A one-dimensional complex A₃B₂ with contact forces

The real line holds three bosons A of mass 2 and charge −1 and two bosons B of mass 1 and charge 2. H = Σpᵢ²/2mᵢ + Σgᵢⱼδ(xᵢ − xⱼ) over ten pairs (ħ = 1), with the charges' products g(AA) = 1, g(AB) = −2 and g(BB) = 4. Is A₃B₂ stable, and where is the bottom E of its spectrum?

Decimal bounds, including those on the margin of stability, are rounded outwards (lower ones down, upper ones up). Percentages come from the printed bounds.

A pair of reduced mass μ has the cusp exp(−κ|x|), with κ = −μg: κ(AA) = −1 × 1 = −1, κ(AB) = 2 × 2/3 = 4/3 and κ(BB) = −4 × 1/2 = −2. So AB is bound at −½ × 4/3 × 2 = −4/3.

Hall–Post: the internal kinetic energy is the sum of the pairs' relative ones with weights (mᵢ + mⱼ)/8, and each weight divides that pair's energy. Dropping the AA and BB repulsion leaves E ≥ −6 × (4/3)/(3/8) = −64/3 ≥ −21.3334.

Barta: E is at least the least Hψ/ψ of any positive ψ. The product ψ of the ten cusps cancels every δ, and decays in each gap at the rate a = Σκ of the pairs spanning it. With vᵢ = −∂ᵢ ln ψ/mᵢ, the six orderings up to reflection have
ordering | a | v | Hψ/ψ = −Σ½mv²
AAABB | 2/3, 10/3, 8, 2 | −1/3, −4/3, −7/3, 6, 2 | −1/9 − 16/9 − 49/9 − 18 − 2 = −82/3
AABAB | 2/3, 10/3, 0, 2 | −1/3, −4/3, 10/3, −1, 2 | −1/9 − 16/9 − 50/9 − 1 − 2 = −94/9
AABBA | 2/3, 10/3, 0, 2/3 | −1/3, −4/3, 10/3, −2/3, 1/3 | −1/9 − 16/9 − 50/9 − 2/9 − 1/9 = −70/9
ABAAB | 2/3, 0, 0, 2 | −1/3, 2/3, 0, −1, 2 | −1/9 − 2/9 − 1 − 2 = −10/3
ABABA | 2/3, 0, 0, 2/3 | −1/3, 2/3, 0, −2/3, 1/3 | −1/9 − 2/9 − 2/9 − 1/9 = −2/3
BAAAB | 2, 0, 0, 2 | −2, 1, 0, −1, 2 | −2 − 1 − 1 − 2 = −6
The least value, in AAABB, proves E ≥ −82/3 ≥ −27.3334. The rate between AB and A₂B is 0, so ψ is not normalizable and is no trial state.

The v need not be a gradient. Squaring ∂ᵢ + mᵢvᵢ proves E ≥ −max Σ½mv² whenever the separation speeds of two neighbours, before and after their exchange, add up to at least −2g: −2 for AA, 4 for AB and −8 for BB. The optimum rounds to this, with v reversed and negated in mirror images.
ordering | v | Σ½mv²
AAABB | 0, −0.26, −1.26, 3.05, 0 | 6.30645
AABAB | −0.61, −1.61, 0.96, 0.65, 2.21 | 6.28955
AABBA | −0.16, −1.16, 2.43, −1.57, 0.87 | 6.313
ABAAB | −1.54, −0.62, 0.81, −0.19, 2.47 | 6.30645
ABABA | −1.75, −0.41, 0, 0.41, 1.75 | 6.2931
BAAAB | −2.08, 1, 0, −1, 2.08 | 6.3264
In AABBA, for instance, AA has 2 × (−1) = −2, AB has 3.59 + 0.41 = 4 with ABABA, BB has 2 × (−4) = −8 and BA has 2.44 + 1.56 = 4 with AABAB. Hence E ≥ −6.3264.

For an upper bound, let the rate in a gap depend freely on the two groups that it separates: a = 1.9 for A–A₂B₂, 2.2 for B–A₃B, 3.9 for A₂–AB₂, 1.7 for AB–A₂B and 6.3 for B₂–A₃.
ordering | probability, rounded to sum to 1 | v | Σ½mv² | contacts Σga
AAABB | 0.0383 | −0.95, −1, −1.2, 4.1, 2.2 | 14.17 | 1.9 + 3.9 − 12.6 + 8.8 = 2
AABAB | 0.1420 | −0.95, −1, 2.2, −0.25, 2.2 | 6.805 | 1.9 − 7.8 − 3.4 − 4.4 = −13.7
AABBA | 0.1645 | −0.95, −1, 2.2, −0.2, 0.95 | 5.245 | 1.9 − 7.8 + 6.8 − 3.8 = −2.9
ABAAB | 0.3258 | −0.95, 0.2, 0, −0.25, 2.2 | 3.405 | −3.8 − 3.4 + 1.7 − 4.4 = −9.9
ABABA | 0.1887 | −0.95, 0.2, 0, −0.2, 0.95 | 1.845 | −3.8 − 3.4 − 3.4 − 3.8 = −14.4
BAAAB | 0.1407 | −2.2, 0.25, 0, −0.25, 2.2 | 4.965 | −4.4 + 1.7 + 1.7 − 4.4 = −5.4
The unrounded entries give E ≤ −4.5199, and sums of 3, 8 and 24 such functions, with identical particles told apart and then symmetrized, give −4.6841, −4.8223 and −4.8968 (4.9 s).

Against E ≤ −4.8968, relative gaps are 336% for Hall–Post, 458% for Barta and 29% for the unrounded v, whose bound is −6.3071 (10 ms). Dropping the AA repulsion lowers that to −8.276. Dropping the BB repulsion lowers that to −8.778. Uncertified, the optimum's multipliers (and the trial state) give probability 0.203 (0.302) to ABAAB, 0.168 (0.193) to AABAB and 0.071 (0.160) to ABABA, the trial state's three likeliest orderings, while ⟨δ⟩ is 0.27 (0.57) for AA, 1.13 (1.08) for AB and 0.04 (0.36) for BB.

The same bound on the fragments gives thresholds of at least −4.3086 for A + A₂B₂, at least −4.0228 for AB + A₂B, at least −3.7936 for B + A₃B, at least −2.1436 for A₂ + AB₂ and 0 for B₂ + A₃. So A₃B₂ is stable, by at least 0.5882, or about 12% of |E|.